An off-centre donor in a parabolic well

The confinement has ω_z = 0.5. In effective atomic units and without spin, H = ½p² + 0.125(z − 0.5)² − 1/r. Enclose E, the lowest level with L_z = m = 1, in the 3D continuum.

Bounds, including intermediate ones, are rounded outwards (lower ones down, upper ones up). Gaps and percentages come from the printed numbers.

Expanded, H = H₀ − 1/r with H₀ = ½p² + 0.125z² − 0.125z + 0.03125. Its spectrum in the sector starts at E₀ = 0.5·0.5 = 0.25.

Dropping the harmonic terms leaves the Coulomb level n = 2, so E ≥ −1/8. Giving 0.36p² to the attraction puts its level n = 2 at −0.125/0.72. Then H₀ − 0.36p² starts at 0.25·√0.28 ≥ 0.1322. Together, E ≥ −0.0415. From above, the trial function r e^(−λr) with nℓ = 2p has ⟨H⟩ = 0.5λ² − 0.5λ + 0.03125 + 0.1875/λ², and λ = 0.94 gives E ≤ 0.2153.

To prove E ≥ ε, show that H − ε has no negative eigenvalue. For a share t of the kinetic energy, write H − ε = [t(p² + λ²)/2 − 1/r] + W. The bracket is diagonal in the Sturmians, which are Coulomb functions with the common exponent λ and ⟨1/r⟩ = 1. Its entries are tλn − 1, with n = radial nodes + ℓ + 1, so only the first few are negative. If W ≥ 0, then W ≥ WP(PWP)⁻¹PW for any projector P (Aronszajn), and with P on a few Sturmians that leaves a finite matrix. For one function φ, with w = ⟨s, Wφ⟩ on each Sturmian s, the determinant changes sign, so that one negative eigenvalue is lifted, if ⟨φ, Wφ⟩ + Σw²/(tλn − 1) < 0. Sturmians left out of a table have w = 0.

Take t = 0.36, λ = 1.1 and ε = −0.018. Then H₀ − 0.18p² starts at 0.25·√0.64 ≥ 0.20000. That is at least ε + tλ²/2 = 0.1998, so W ≥ 0. For the single Sturmian φ with nℓ = 2p,
  Wφ = [1.408/r − 0.55575 + 0.125z² − 0.125z]φ.
The table has each operator's element between s and φ at λ = 1. By scaling, w is their sum with the weights −0.55575/1.1 ≈ −0.50523, 0.125/1.1³ ≈ 0.093914 and −0.125/1.1² ≈ −0.10331, plus 1.408 for s = φ.
s (nℓ) | overlap | z² | z | w | tλn − 1 | w²/(tλn − 1)
2p | 2 | 3 | 0 | 0.6793 | −0.208 | −2.219
3p | −1 | −9/2 | 0 | 0.08262 | 0.188 | 0.03631
3d | 0 | 0 | 3 | −0.3099 | 0.188 | 0.5108
4p | 0 | 9√10/10 | 0 | 0.2673 | 0.584 | 0.1223
4d | 0 | 0 | −√6/2 | 0.1265 | 0.584 | 0.02740
4f | 0 | 8√15/5 | 0 | 0.5820 | 0.584 | 0.5800
5p | 0 | −3√5/10 | 0 | −0.06300 | 0.98 | 0.0041
5f | 0 | −2√30/5 | 0 | −0.2058 | 0.98 | 0.04322
The last column and ⟨φ, Wφ⟩ = 0.6793 add up to −0.22 < 0. That lifts the bracket's only negative entry, so E ≥ −0.018.

Now P takes all Sturmians with n ≤ N. The upper bound is Rayleigh–Ritz's in the same shells, with its own λ, and both are checked in interval arithmetic.
N | functions | λ | t | lower | upper | gap/binding | seconds, given λ
2 | 1 | 1.1 | 0.36 | −0.018 | 0.22 | 1.3 | 0.03
3 | 3 | 0.85 | 0.46 | 0.010 | 0.165 | 0.86 | 0.03
4 | 6 | 1.2 | 0.26 | 0.027 | 0.108 | 0.45 | 0.03
6 | 15 | 1.2 | 0.23 | 0.048 | 0.082 | 0.19 | 0.03
8 | 28 | 1.2 | 0.22 | 0.0606 | 0.0742 | 0.076 | 0.03
11 | 55 | 1.5 | 0.145 | 0.0678 | 0.07108 | 0.018 | 0.05
15 | 105 | 2 | 0.084 | 0.06994 | 0.070435 | 0.0028 | 0.06
21 | 210 | 2 | 0.084 | 0.070322 | 0.0703483 | 1.5e-4 | 0.2
29 | 406 | 2 | 0.084 | 0.07034379 | 0.070344540 | 4.2e-6 | 0.6
37 | 666 | 2.5 | 0.055 | 0.070344454 | 0.070344479 | 1.4e-7 | 2
The binding energy obeys 0.179655521 ≤ E₀ − E ≤ 0.179655546, and relative gaps use its lower end. The earlier lower bounds fall short of the best upper one by 109% (free atom), 62% (shared kinetic energy) and 49% (one-function projection). For a host like ZnSe (mass 0.16, permittivity 9) the energy unit is 53.8 meV, so this level lies about 9.67 meV below E₀.

Keeping only the lowest angular momenta, at N = 21 and the same λ, with t searched afresh:
max ℓ | its weight in ψ at N = 37 (uncertified) | lower | upper
1 | 0.8154 | −0.12 | 0.20
2 | 0.0325 | −0.04 | 0.156
3 | 0.1103 | 0.010 | 0.104
4 | 0.0114 | 0.029 | 0.093
5 | 0.0202 | 0.044 | 0.081

The best Ritz function's moments (uncertified), with the first trial's in brackets, are ⟨1/r⟩ ≈ 0.323 (0.470), ⟨x² + y²⟩ ≈ 16.5 (6.79), ⟨z²⟩ ≈ 1.13 (1.70) and ⟨z⟩ ≈ 0.438 (0).

Other levels, bounded the same way:
sector | level | lower | upper | level − E ≥ | ≤
m = 0 | 1 | −0.39106 | −0.39102 | −0.46141 | −0.46136
m = 2 | 1 | 0.17282 | 0.17373 | 0.10247 | 0.10339

The sector's lowest level of H + gz is concave in g, and its slope is the mean ⟨z⟩. So the chords between lower bounds at ±g and E ≤ 0.070344479 enclose that mean.
g | lower at g | lower at −g | mean ≥ | ≤
0.04 | 0.085015569 | 0.049977822 | 0.36 | 0.51
0.004 | 0.072066474 | 0.068565496 | 0.430 | 0.445
0.0004 | 0.070519217 | 0.070169122 | 0.4368 | 0.4384